Forces and potentials from energy bounds for ¹A₁′, ³A₂″ and ³E′ in two electrons on six charges 1/2 (triangular prism, R = 3 bohr)

Two electrons move in the continuum around fixed point charges: a right triangular prism with every edge R has X(1), X(2) and X(3) at its base, and X(4), X(5) and X(6) above them in that order, where R = 3. In atomic units Ĥ = h₁ + h₂ + 1/r₁₂, with h = −∇²/2 − (1/2)/r_X(1) − (1/2)/r_X(2) − (1/2)/r_X(3) − (1/2)/r_X(4) − (1/2)/r_X(5) − (1/2)/r_X(6). Energies omit the Coulomb energy among the centres, 9·(1/4)/3 + 6·(1/4)/4.243 ≈ 1.104. The point group is D3h, with X(1) at (1.73, 0, −1.50) and the others placed by symmetry. In each of the sectors ¹A₁′ (totally symmetric), ³A₂″ (transforming like z) and ³E′ (transforming like x), the levels are E₀ ≤ E₁ ≤ …, with each multiplet counted once. What does an enclosure of E₀ prove about the exact state?

Bounds are rounded outwards (lower ones and ρ down, upper ones up), and the factor 2λ + 2c − s is rounded up. Relative widths come from the printed numbers.

Certified lower bounds on the levels of h include −1.0038 (1a₁′), −0.7648 (1a₂″), −0.7198 (1e′), −0.4904 (2a₁′), −0.4391 (2e′), −0.3761 (2a₂″), −0.3618 (3e′) and −0.2818 (3a₂″). Their sums bound the levels of Ĥ, as the repulsion is positive. Bazley's projection, 1/r₁₂ ≥ (Q r₁₂ Q)⁻¹ with Q spanned by the pairs of 35 orbitals, restores part of it:

sector | some low configurations without repulsion | Bazley's E₀ ≥ | Bazley's E₁ ≥
¹A₁′ | (1a₁′)² −2.0076, (1a₂″)² −1.5296, 1a₁′ 2a₁′ −1.4942 | −1.6574 | −1.2760
³A₂″ | 1a₁′ 1a₂″ −1.7686, 1a₁′ 2a₂″ −1.3799, 1a₁′ 3a₂″ −1.2856 | −1.5118 | −1.2112
³E′ | 1a₁′ 1e′ −1.7236, 1a₁′ 2e′ −1.4429, 1a₁′ 3e′ −1.3656 | −1.4653 | −1.2289

A normalized ψ of K correlated Gaussians has λ = ⟨Ĥ⟩ and r = (Ĥ − λ)ψ. Even with half its kinetic energy, h is certified to stay above −1.16. So with T the electrons' kinetic energy and any s > 0, Ĥ + c ≥ (T + s)/2 for c = 2.32 + s/2. Given ρ ≤ E₁ and μ ≥ ⟨r|(Ĥ + c)⁻¹|r⟩, the weighted Temple inequality bounds λ − E₀ by ε = μ(ρ + c)/(ρ − λ). Where Bazley's bound on E₀ is closer, ε is the distance to that. The part χ of ψ orthogonal to the exact state lies above ρ and has ⟨χ|Ĥ − E₀|χ⟩ ≤ ε, so ‖χ‖² ≤ b = ε/(ρ − λ) and ⟨χ|T|χ⟩ ≤ τ = 2ε + (2λ + 2c − s)b. By hydrogen's inequality ⟨χ|1/r|χ⟩ ≤ ‖χ‖‖∇χ‖, its 1/r₁₂ is at most √(bτ), and its Σ1/r over both electrons twice that. For an operator A ≥ 0, √⟨A⟩ obeys the triangle inequality, so the exact mean lies between the two values (√⟨ψ|A|ψ⟩ ± √⟨χ|A|χ⟩)², once the larger is divided by 1 − b. Each step is rounded outwards, with μ covering the rounding of λ, and each ± has one more unit in its last digit for the rounding of the root before it. Each Σ1/r is averaged over equivalent centres.

¹A₁′ has ρ = −1.276, s = 0.5 and c = 2.57. Some smaller bases give:

K | λ | μ | ε | b | τ | √(T in ψ) ± √τ | exact T
16 | −1.651338 | 0.000232 | 0.000800 | 0.00214 | 0.00447 | 0.6307 ± 0.0670 | [0.31, 0.49]
32 | −1.651410 | 3.14×10⁻⁵ | 0.000109 | 0.000291 | 0.000608 | 0.6307 ± 0.0248 | [0.367, 0.430]
64 | −1.6514207 | 3.73×10⁻⁶ | 0.0000129 | 3.44×10⁻⁵ | 7.19×10⁻⁵ | 0.63074 ± 0.00849 | [0.387, 0.409]

At K = 128 (85 s), λ = −1.65142193 and μ = 5.76×10⁻⁷. Rounding up, ε = 0.00000199, b = 0.00000199/0.37542193 = 5.31×10⁻⁶, τ = 2·0.00000199 + 1.34·5.31×10⁻⁶ = 1.11×10⁻⁵ and √(bτ) = 7.68×10⁻⁶.

A | mean in ψ | its root ± √(bound in χ) | exact mean | relative width
T | 0.397832 | 0.63074 ± 0.00335 | [0.3936, 0.4021] | 2.1%
1/r₁₂ | 0.309098 | 0.55597 ± 0.00279 | [0.3060, 0.3123] | 2.0%
Σ1/r_X(1) | 0.786117 | 0.88663 ± 0.00393 | [0.779, 0.794] | 1.9%

³A₂″ has ρ = −1.212, s = 0.5 and c = 2.57. Some smaller bases give:

K | λ | μ | ε | b | τ | √(T in ψ) ± √τ | exact T
16 | −1.50827 | 0.000282 | 0.00130 | 0.00439 | 0.00976 | 0.7272 ± 0.0989 | [0.39, 0.69]
32 | −1.508371 | 3.67×10⁻⁵ | 0.000169 | 0.000571 | 0.00127 | 0.7272 ± 0.0358 | [0.47, 0.59]
64 | −1.5083836 | 4.99×10⁻⁶ | 0.0000229 | 7.73×10⁻⁵ | 0.000172 | 0.7272 ± 0.0133 | [0.509, 0.549]

At K = 128 (85 s), λ = −1.50838526 and μ = 7.91×10⁻⁷. Rounding up, ε = 0.00000363, b = 0.00000363/0.29638526 = 1.23×10⁻⁵, τ = 2·0.00000363 + 1.63·1.23×10⁻⁵ = 2.74×10⁻⁵ and √(bτ) = 1.84×10⁻⁵.

A | mean in ψ | its root ± √(bound in χ) | exact mean | relative width
T | 0.528883 | 0.72724 ± 0.00525 | [0.521, 0.537] | 3.0%
1/r₁₂ | 0.244865 | 0.49484 ± 0.00430 | [0.2406, 0.2492] | 3.5%
Σ1/r_X(1) | 0.760711 | 0.87219 ± 0.00608 | [0.750, 0.772] | 2.9%

³E′ has ρ = −1.229, s = 0.5 and c = 2.57. Some smaller bases give:

K | λ | μ | ε | b | τ | √(T in ψ) ± √τ | exact T
16 | −1.46146 | 0.000596 | 0.00344 | 0.0148 | 0.0324 | 0.715 ± 0.181 | [0.28, 0.82]
32 | −1.461673 | 0.000109 | 0.000629 | 0.00271 | 0.00592 | 0.7149 ± 0.0771 | [0.40, 0.63]
64 | −1.461707 | 1.80×10⁻⁵ | 0.000104 | 0.000447 | 0.000977 | 0.7149 ± 0.0314 | [0.467, 0.558]

At K = 128 (86 s), λ = −1.4617128 and μ = 2.90×10⁻⁶. Rounding up, ε = 0.0000168, b = 0.0000168/0.2327128 = 7.22×10⁻⁵, τ = 2·0.0000168 + 1.72·7.22×10⁻⁵ = 0.000158 and √(bτ) = 0.000107.

A | mean in ψ | its root ± √(bound in χ) | exact mean | relative width
T | 0.51116 | 0.7150 ± 0.0127 | [0.493, 0.530] | 7.2%
1/r₁₂ | 0.24495 | 0.4949 ± 0.0105 | [0.234, 0.256] | 9.0%
Σ1/r_X(1) | 0.73927 | 0.8598 ± 0.0148 | [0.714, 0.765] | 6.9%

The total energy E is E₀ ∈ [λ − ε, λ] plus the centres' own [1.1035, 1.1036]. The virial theorem gives the force on a uniform stretch, −R dE/dR = E + ⟨T⟩:

state | E | E + ⟨T⟩ | dE/dR | the frame tends to
¹A₁′ | [−0.5480, −0.5478] | [−0.1544, −0.1457] | [0.0485, 0.0515] | shrink
³A₂″ | [−0.4049, −0.4047] | [0.1161, 0.1323] | [−0.0441, −0.0387] | expand
³E′ | [−0.3583, −0.3581] | [0.1347, 0.1719] | [−0.058, −0.044] | expand

The exact means are ordered (with overlapping ones in braces) as follows.
T: ¹A₁′ < {³E′, ³A₂″}
1/r₁₂: {³E′, ³A₂″} < ¹A₁′
Σ1/r_X(1): {³E′, ³A₂″} < ¹A₁′